A one-dimensional complex A₂B with contact forces

The real line holds two bosons A of mass 4 and charge −1 and one particle B of mass 9 and charge 3. H = Σpᵢ²/2mᵢ + Σgᵢⱼδ(xᵢ − xⱼ) over three pairs (ħ = 1), with the charges' products g(AA) = 1 and g(AB) = −3. Is A₂B stable, and where is the bottom E of its spectrum?

Decimal bounds, including those on the margin of stability, are rounded outwards (lower ones down, upper ones up). Percentages come from the printed bounds.

A pair of reduced mass μ has the cusp exp(−κ|x|), with κ = −μg: κ(AA) = −1 × 2 = −2 and κ(AB) = 3 × 36/13 = 108/13. So AB is bound at −½ × 108/13 × 3 = −162/13.

Hall–Post: the internal kinetic energy is the sum of the pairs' relative ones with weights (mᵢ + mⱼ)/17, and each weight divides that pair's energy. Dropping the AA repulsion leaves E ≥ −2 × (162/13)/(13/17) = −5508/169 ≥ −32.5918.

Barta: E is at least the least Hψ/ψ of any positive ψ. The product ψ of the three cusps cancels every δ, and decays in each gap at the rate a = Σκ of the pairs spanning it. With vᵢ = −∂ᵢ ln ψ/mᵢ, the two orderings up to reflection have
ordering | a | v | Hψ/ψ = −Σ½mv² | probability
AAB | 82/13, 216/13 | −41/26, −67/26, 24/13 | −1681/338 − 4489/338 − 2592/169 = −5677/169 | 41/95
ABA | 82/13, 82/13 | −41/26, 0, 41/26 | −1681/338 − 1681/338 = −1681/169 | 54/95
The least value, in AAB, proves E ≥ −5677/169 ≥ −33.5918. The probabilities go as 1/Πa, halved for ABA with no separate mirror image, and averaging gives E ≤ −24887/1235 ≤ −20.1514.

The v need not be a gradient. Squaring ∂ᵢ + mᵢvᵢ proves E ≥ −max Σ½mv² whenever the separation speeds of two neighbours, before and after their exchange, add up to at least −2g: −2 for AA and 6 for AB. The optimum rounds to this, with v reversed and negated in mirror images.
ordering | v | Σ½mv²
AAB | −1.17, −2.17, 1.48 | 22.0124
ABA | −2.35, 0, 2.35 | 22.09
In AAB, for instance, AA has 2 × (−1) = −2 and AB has 3.65 + 2.35 = 6 with ABA. Hence E ≥ −22.09.

For an upper bound, let the rate in a gap depend freely on the two groups that it separates: a = 7.5 for A–AB and 15.4 for B–A₂.
ordering | probability | v | Σ½mv² | contacts Σga
AAB | 0.4934 | −1.875, −1.975, 77/45 | 28.01 | 7.5 − 46.2 = −38.7
ABA | 0.5066 | −1.875, 0, 1.875 | 14.06 | −22.5 − 22.5 = −45
The unrounded entries give E ≤ −20.9479, and sums of 3, 8 and 24 such functions, with identical particles told apart and then symmetrized, give −21.2277, −21.2884 and −21.3056 (0.67 s).

Against E ≤ −21.3056, relative gaps are 53% for Hall–Post, 58% for Barta and 3.5% for the unrounded v, whose bound is −22.0447 (6 ms). Dropping the AA repulsion lowers that to −25.543. Uncertified, the optimum's multipliers (and the trial state) give probability 0.584 (0.525) to AAB and 0.416 (0.475) to ABA, while ⟨δ⟩ is 2.73 (3.44) for AA and 7.80 (7.67) for AB.

Thresholds are −162/13 for A + AB and 0 for B + A₂. So A₂B is stable, by at least 8.8440 and at most 9.5832, against A + AB.